The fourth P° level of four bosons on a centre of charge 6, by projecting the repulsion

Four identical spinless bosons of unit mass and charge −1 move around a fixed charge Z = 6. In the continuum and in atomic units, H = Σᵢ(pᵢ²/2 − 6/rᵢ) + Σᵢ<ⱼ 1/rᵢⱼ. The sector P° has L = 1 and odd parity, with multiplets at E₁ ≤ E₂ ≤ …. Enclose E₄.

Bounds and ranges are rounded outwards (lower ends down, upper ends up), with the blocks' levels rounded down. The shares kept and each step's gap come from the printed numbers.

Without repulsion the orbitals lie at −18/n², and P° begins with 1s³2p at −58.5; 1s³3p at −56; 1s³4p at −55.125; 1s³5p at −54.72; 1s³6p at −54.5. So E₄ ≥ −54.72. As Z → ∞ the fourth level becomes 1s³5p. The hydrogenic Slater integrals of 1s³5p, in units of Z, are F⁰ = 5/8 for 1s²; F⁰ = 0.03949, G¹ = 0.002787 for 1s5p.

For a projector P on pair functions, Cauchy–Schwarz gives 1/r₁₂ ≥ P(P r₁₂ P)⁻¹P (Bazley). With a single function this replaces ⟨1/r₁₂⟩ by 1/⟨r₁₂⟩. At Z = 6 the six pairs of 1s³5p P° are:
pair | number | ⟨1/r₁₂⟩ | ⟨r₁₂⟩ | share kept
1s² S | 3 | F⁰ = 3.750 | 0.3646 | 73%
1s5p P° | 3 | F⁰ + G¹/3 = 0.2425 | 6.089 | 68%
Summed over pairs, that keeps 8.72 of a repulsion of 12.0.

Let P cover all pairs from 1s, 2p–5p, so that a boson outside this set feels no repulsion. Lower all omitted orbitals of each l to the first of them, written for instance ≥6p (Fox). This comparison Hamiltonian splits into blocks. The inner block, with all four in the set, has 44 states, starting at −46.907, −46.236, −45.990 and −45.250. The others have infinitely degenerate levels. Here are the lowest few, one for each symmetry of the core, which is named by its largest component:
1s³ S + ≥6p: −45.718 − 18/36 ≥ −46.218
1s²2p P° + ≥2s: −35.365 − 18/4 ≥ −39.865
The first undercuts −45.250, so E₄ ≥ −46.218.

Next we add hydrogenic shells or compact orbitals r^(l+j) exp(−12r), j = 0, 1, …, whose one-boson levels are also replaced by lower bounds. Compact (1,1) means one s and one p in all. At each step E₄ lies above the lesser of the two block columns, and below full CI in the same orbitals, all verified in interval arithmetic. Gaps are relative to 10.993, the best CI energy's rise above −54.72, and times leave out the integrals and the other moves.
step | added | states | inner block's fourth level | lowest other block | CI | gap | seconds | other moves tried, and their gaps
1 | 1s, 2p–5p | 44 | −45.250 | S + ≥6p at −46.218 | −40.723 | 50% | 0.04 | –
2 | 6p–7p | 132 | −45.898 | S + ≥8p at −45.997 | −42.933 | 28% | 0.03 | compact (1,1): 35%
3 | compact (1,1) | 420 | −44.631 | S + ≥8p at −44.729 | −43.226 | 14% | 0.1 | 8p–9p: 27%
4 | compact (2,2,1) | 1632 | −44.127 | S + ≥8p at −44.227 | −43.553 | 6.1% | 0.4 | 8p–9p: 13%
5 | compact (3,3,2,1) | 4902 | −43.954 | S + ≥8p at −44.055 | −43.675 | 3.5% | 0.7 | 8p–9p: 5.2%
6 | compact (5,4,3,2) | 13184 | −43.886 | S + ≥8p at −43.989 | −43.720 | 2.4% | 1.6 | 8p–9p: 2.5%
7 | 8p–9p | 19602 | −43.887 | S + ≥10p at −43.887 | −43.723 | 1.5% | 3.9 | compact (7,6,5,4,3): 1.9%
8 | compact (7,6,5,4,3) | 94606 | −43.839 | S + ≥10p at −43.837 | −43.727 | 1.0% | 54 | 10p: 1.5%; 3d: 1.5%
Step 2 moves the limiting block's ≥6p to ≥8p, worth 18(1/36 − 1/64) = 0.219, and the bound, now set by S + ≥8p, gains 0.221. Step 7 moves the limiting block's ≥8p to ≥10p, worth 18(1/64 − 1/100) = 0.101, and the bound, now set by the inner block, gains 0.102. Thus −43.839 ≤ E₄ ≤ −43.727, from step 8.

These diagnostics are uncertified, and use unrounded values. The last CI state's repulsion of 10.0 comes mainly from the pair symmetries below. The fourth column is the share that the projection misses in each step's own CI state. The last is how far the fourth inner level, whichever state that then is, falls if this symmetry's repulsion is dropped.
symmetry | pairs | repulsion | missed at steps 1–8 | fall
S | 3.00 | 9.64 | 26%, 26%, 6.5%, 2.9%, 2.0%, 1.6%, 1.6%, 1.1% | 10.3
P° | 3.00 | 0.365 | 35%, 1.7%, 1.5%, 1.1%, 0.73%, 0.57%, 0.48%, 0.26% | 0.551
In all 0.11 is missed, 99% of it in S pairs, against a last gap of 0.112. Traces aside, the CI state (in brackets, the inner block's) has 2.997 (2.997) s and 1.003 (1.003) p bosons, and in unscreened orbitals it includes 50% (49%) 1s³7p, 30% (32%) 1s³6p, 9.8% (9.4%) 1s³5p and 2.8% (2.6%) 1s³8p.

The P° continuum starts at the lowest S level of three bosons, which a separate calculation puts in [−43.56, −43.55]. So E₄ is bound by 0.16 to 0.29. Step 8's other eigenvalues put E₁ in [−44.774, −44.648], E₂ in [−44.156, −44.041] and E₃ in [−43.940, −43.827]. With the inner block's next level in place of its fourth, the best step gives only E₅ ≥ −43.837, which proves no gap above E₄.

Beyond first order, Δ = E₄ + (38/25)Z² − 1.99626Z lies in [−1.097, −0.984]. Projection and CI at other charges give:
Z = 4 (1s, 2p–9p + 25 compact): E₄ in [−17.436, −17.314], Δ in [−1.102, −0.979]
Z = 10 (1s, 2p–7p + 25 compact): E₄ in [−133.247, −133.019], Δ in [−1.210, −0.981]